Bounds on the charge dispersion of a superconducting island with Josephson energy −25 cos φ

A superconducting island has H = 4(n − g)² + V in units of its charging energy e²/2C, with V = −25 cos φ. The phase φ has period 2π, and n = −i d/dφ counts Cooper pairs, with no cut-off. The offset charge is g. Bound the charge dispersion, Δ, which is the ground energy at g = ½ minus that at g = 0.

Bounds, including derived ones, are rounded outwards (lower ones down, upper ones up). Percentages and the relative width of Δ's interval come from the printed numbers.

Gauging g away makes ψ periodic at g = 0 and antiperiodic at g = ½. Let E₀ be the lowest periodic level, and E₊ and E₋ the lowest even and odd antiperiodic ones, so that Δ = min(E₊, E₋) − E₀. In z = cos φ, V = −25z. Each of these states has the sign of a known function G, so μₜ = ∫zᵗ Gψ dφ are moments of a positive measure (Handy and Bessis). Write (H − E)Gh = GR, with primes for d/dz. Then ∫GRψ = 0 for h = zᵗ is their recursion, and their Hankel minors are nonnegative.
For E₀, with G = 1 and μ₀ = 1:
  R = (4z² − 4)h″ + 4zh′ + (−25z − E)h
  −25μₜ₊₁ + [4t² − E]μₜ − 4t(t − 1)μₜ₋₂ = 0
  μ₁ = −0.04E
  μ₂ = (−4E + E²)/625
  μ₃ = (−5000 − 64E + 20E² − E³)/15625
  μ₂ − μ₁² = −0.0064E ≥ 0
For E₊, with G = cos(φ/2) and μ₀ = 1:
  R = (4z² − 4)h″ + (8z − 4)h′ + (−25z + 1 − E)h
  −25μₜ₊₁ + [(2t + 1)² − E]μₜ − 4tμₜ₋₁ − 4t(t − 1)μₜ₋₂ = 0
  μ₁ = 0.04 − 0.04E
  μ₂ = (−91 − 10E + E²)/625
  μ₃ = (−7475 + 41E + 35E² − E³)/15625
  μ₂ − μ₁² = (−92 − 8E)/625 ≥ 0
For E₋, with G = sin(φ/2) and μ₀ = 1:
  R = (4z² − 4)h″ + (8z + 4)h′ + (−25z + 1 − E)h
  −25μₜ₊₁ + [(2t + 1)² − E]μₜ + 4tμₜ₋₁ − 4t(t − 1)μₜ₋₂ = 0
  μ₁ = 0.04 − 0.04E
  μ₂ = (109 − 10E + E²)/625
  μ₃ = (−2075 − 559E + 35E² − E³)/15625
  μ₂ − μ₁² = (108 − 8E)/625 ≥ 0

An h with R > 0 contradicts this, and so excludes E. For G = 1 and E = −18.184,
  h = −z⁷ − 100z⁶ − 700z⁵ − 3000z⁴ − 9400z³ − 18350z² − 19290z − 8050
  h′ = −7z⁶ − 600z⁵ − 3500z⁴ − 12000z³ − 28200z² − 36700z − 19290
  h″ = −42z⁵ − 3000z⁴ − 14000z³ − 36000z² − 56400z − 36700
  R = 25z⁸ + 2285.816z⁷ + 1281.6z⁶ − 7560.8z⁵ + 448z⁴ + 5420.4z³ − 1026.4z² − 1079.36z + 418.8
R is positive for −1 < z < 1, with minimum 110 at z ≈ 0.402. Here h < 0, so the local energy E + R/h is below E, and E₀ < −18.184.
For G = cos(φ/2) and E = −18.194,
  h = z⁷ + 200z⁶ + 1000z⁵ + 5000z⁴ + 18800z³ + 44400z² + 57800z + 30570
  h′ = 7z⁶ + 1200z⁵ + 5000z⁴ + 20000z³ + 56400z² + 88800z + 57800
  h″ = 42z⁵ + 6000z⁴ + 20000z³ + 60000z² + 112800z + 88800
  R = −25z⁸ − 4756.806z⁷ + 12410.8z⁶ + 9226z⁵ − 18030z⁴ − 6752.8z³ + 7213.6z² + 1163.2z + 360.58
R is positive for −1 < z < 1, with minimum 230 at z ≈ 0.872. As h > 0 too, the local energy E + R/h exceeds E, and E₊ > −18.194 (Barta).
The table has the best bounds found as more moments are used, each with an exactly checked h. Diagonalization guides the search for E.

moments up to | E₀ | E₊ | E₋ | Δ | seconds
z⁴ | [−18.60, −17.83] | [−18.40, −18.05] | [−6.4, −4.3] | ≤ 0.55 | 0.09
z⁶ | [−18.195, −18.1844] | [−18.1906, −18.1876] | [−5.153, −5.127] | ≤ 0.0074 | 0.1
z⁸ | [−18.188971, −18.188931] | [−18.1888413, −18.1888324] | [−5.138299, −5.138208] | [0.0000897, 0.0001386] | 0.1
z¹⁰ | [−18.188950792, −18.188950729] | [−18.188836232, −18.188836220] | [−5.13824826, −5.13824813] | [0.000114497, 0.000114572] | 0.1

The last interval for Δ has a width of 6.5×10⁻⁴ times its midpoint. At g = ½ the ground state is even about φ = 0 in this gauge, and the first excitation energy lies in [13.050587960, 13.050588102].

The same method gives Δ as the capacitance is scaled, with V and the unit of energy kept. The factors 2 and 3 were not tried, as diagonalization gives too small a Δ there. The semiclassical estimate is 2ω exp(−S)/√(eπ), where ω is a well's harmonic quantum and S the action under the barrier at ω/2 above the minimum.

factor | Δ | ω | S | estimate | against the nearer bound
0.5 | [0.0083072, 0.0083100] | 20.00 | 7.270 | 0.00953 | 15% above
1 | [0.000114497, 0.000114572] | 14.14 | 11.248 | 1.26×10⁻⁴ | 10% above